Sturmian bounds for Li₉H₈³⁴⁺ as a centred cube with a larger concentric cube

Nucleus 1 (charge 3) is at the origin; nuclei 2–9 (charge 3) are 0.4 from the origin along (±1,±1,±1); nuclei 10–17 (charge 1) are 0.8 from the origin along (±1,±1,±1). They are held fixed. An electron in ℝ³, at distances r₁, …, r₁₇ from them, has H = −½Δ − 3/r₁ − … − 3/r₉ − 1/r₁₀ − … − 1/r₁₇ in atomic units. We enclose its ground energy E.

Bounds are rounded outwards (lower ones down, upper ones up), and the ratios Mv/v up for E's lower bound and down for its upper one. Gaps and percentages of −E come from the printed bounds.

The point group Oh makes the sites within {2–9} and {10–17} equivalent. The table gives the distances Rᵢⱼ, the potential of the other charges Zⱼ, and ⟨H⟩ (rounded up) in each nucleus's own 1s orbital. Distances, overlaps and matrices are shown rounded, but used unrounded.
site | to 1 | to 2–9 | to 10–17 | Σ Zⱼ/Rᵢⱼ | 1s energy
1 | – | 0.4 (×8) | 0.8 (×8) | 70.0 | −62.2
2 | 0.4 | 0.462 (×3), 0.653 (×3), 0.8 | 0.4, 0.766 (×3), 1.01 (×3), 1.2 | 54.7 | −53.2
10 | 0.8 | 0.4, 0.766 (×3), 1.01 (×3), 1.2 | 0.924 (×3), 1.31 (×3), 1.6 | 40.6 | −26.2
Site 1 gives E ≤ −62.2, and merging all 35 units of charge gives E ≥ −612.5.

In the inner product of −½Δ + k²/2, k/rᵢ = Σₙ Pᵢₙ/n, where Pᵢₙ projects on the n² Sturmians of shell n about site i (hydrogen orbitals, all with exponent k). So H ≥ −k²/2 exactly when K = Σ ZᵢPᵢₙ/n is at most k (Birman–Schwinger). Past shell N, replacing 1/n by 1/(N+1) raises K and gives a lower bound on E, while replacing it by 0 gives an upper bound. As Σₙ Pᵢₙ = 1, either leaves a finite matrix.

For N = 1, K ≤ 17.5 + ½Σ ZᵢPᵢ₁, and that sum's nonzero eigenvalues are those of Mᵢⱼ = S(Rᵢⱼ)Zⱼ, with the overlap S(R) = (1+kR)e^(−kR). For a positive v, the top one lies between the least and greatest (Mv)ᵢ/vᵢ (Collatz–Wielandt). At k = 19.3, S(0.4) = 0.0039, S(0.462) = 0.0013 and the rest are under 0.0005. With v = 1 the greatest ratio is 3.093. So K ≤ 17.5 + 3.093/2 ≤ 19.3, and E ≥ −186.245.
For the upper bound, K ≥ Σ ZᵢPᵢ₁. At k = 6.6, S(0.4) = 0.260, S(0.462) = 0.192, S(0.653) = 0.071, S(0.766) = 0.039, S(0.8) = 0.032, S(0.924) = 0.016, S(1.01) = 0.010, S(1.2) = 0.0032, S(1.31) = 0.0017 and the rest are under 0.0005. Here are M, with its columns summed over equivalent sites, and a v:
M | 1 | 2–9 | 10–17 | v | Mv/v
1 | 3 | 6.234 | 0.256 | 3 | 7.156
2 | 0.779 | 5.466 | 0.409 | 2 | 6.634
10 | 0.096 | 1.226 | 1.053 | 0 | –
So K reaches 6.634 ≥ 6.6, and E ≤ −21.78.

More shells, with k tuned, give these bounds in interval arithmetic. Only functions invariant under Oh are needed, as the ground state is positive.
N | functions | tail 35/(N+1) | lower | upper | gap/(−E) | time
1 | 3 | 35/2 | −181 | −22 | 225% | 20 ms
2 | 8 | 35/3 | −97.7 | −38.2 | 84% | 20 ms
3 | 15 | 35/4 | −77.6 | −52.0 | 36% | 10 ms
4 | 26 | 7 | −73.1 | −61.2 | 17% | 20 ms
6 | 62 | 5 | −71.1 | −68.6 | 3.5% | 20 ms
8 | 122 | 35/9 | −70.85 | −70.55 | 0.42% | 30 ms
12 | 332 | 35/13 | −70.792 | −70.728 | 0.090% | 0.1 s
16 | 704 | 35/17 | −70.780 | −70.751 | 0.041% | 0.5 s
20 | 1282 | 5/3 | −70.775 | −70.760 | 0.021% | 1.9 s
From N = 12 to 20 the gap falls like N^−2.8. The upper bound passes site 1's −62.2 by N = 6. An uncertified Ritz calculation in 591 Gaussians gives −70.761.

A cut only misprices the weight beyond it. Here, uncertified, are the N = 20 trial state's weights ⟨Pᵢₙ⟩ in percent, the Gaussians' ⟨1/rᵢ⟩ = −∂E/∂Zᵢ, and the same derivative of the N = 2 lower bound.
site | n=1 | 2 | 3 | 4 | 5 | 6 | 7 | 8 | n>8 | ⟨1/rᵢ⟩ | at N=2
1 | 39.6 | 42.4 | 15.7 | 1.5 | 0.5 | <0.1 | 0.1 | 0.1 | 0.1 | 4.62 | 7.91
2 | 4.9 | 17.7 | 34.4 | 30.9 | 10.2 | 0.9 | 0.2 | 0.2 | 0.6 | 2.45 | 4.81
10 | <0.1 | 0.4 | 2.8 | 11.0 | 24.4 | 31.2 | 20.9 | 6.3 | 3.0 | 1.25 | 4.11
So ⟨−½Δ⟩ ≈ −70.76 + 3×4.62 + 24×2.45 + 8×1.25 ≈ 12. Cutting only some sites from 16 shells to 2 drops the lower bound from −70.78 to −80.67 for {2–9} (14% of −E), −80.43 for {10–17} (14%) and −70.84 for {1} (0.085%).

Changing the charge of {1}, at N = 16:
charge | E
0.75 | [−61.405, −61.383]
1.5 | [−64.322, −64.300]
2.25 | [−67.436, −67.413]
3 | [−70.780, −70.751]
3.75 | [−74.390, −74.351]
4.5 | [−78.309, −78.250]
E is concave in it, with slope −⟨1/r₁⟩. So the chords from 3 to 2.25 and 3.75 prove 4.4 ≤ ⟨1/r₁⟩ ≤ 4.86.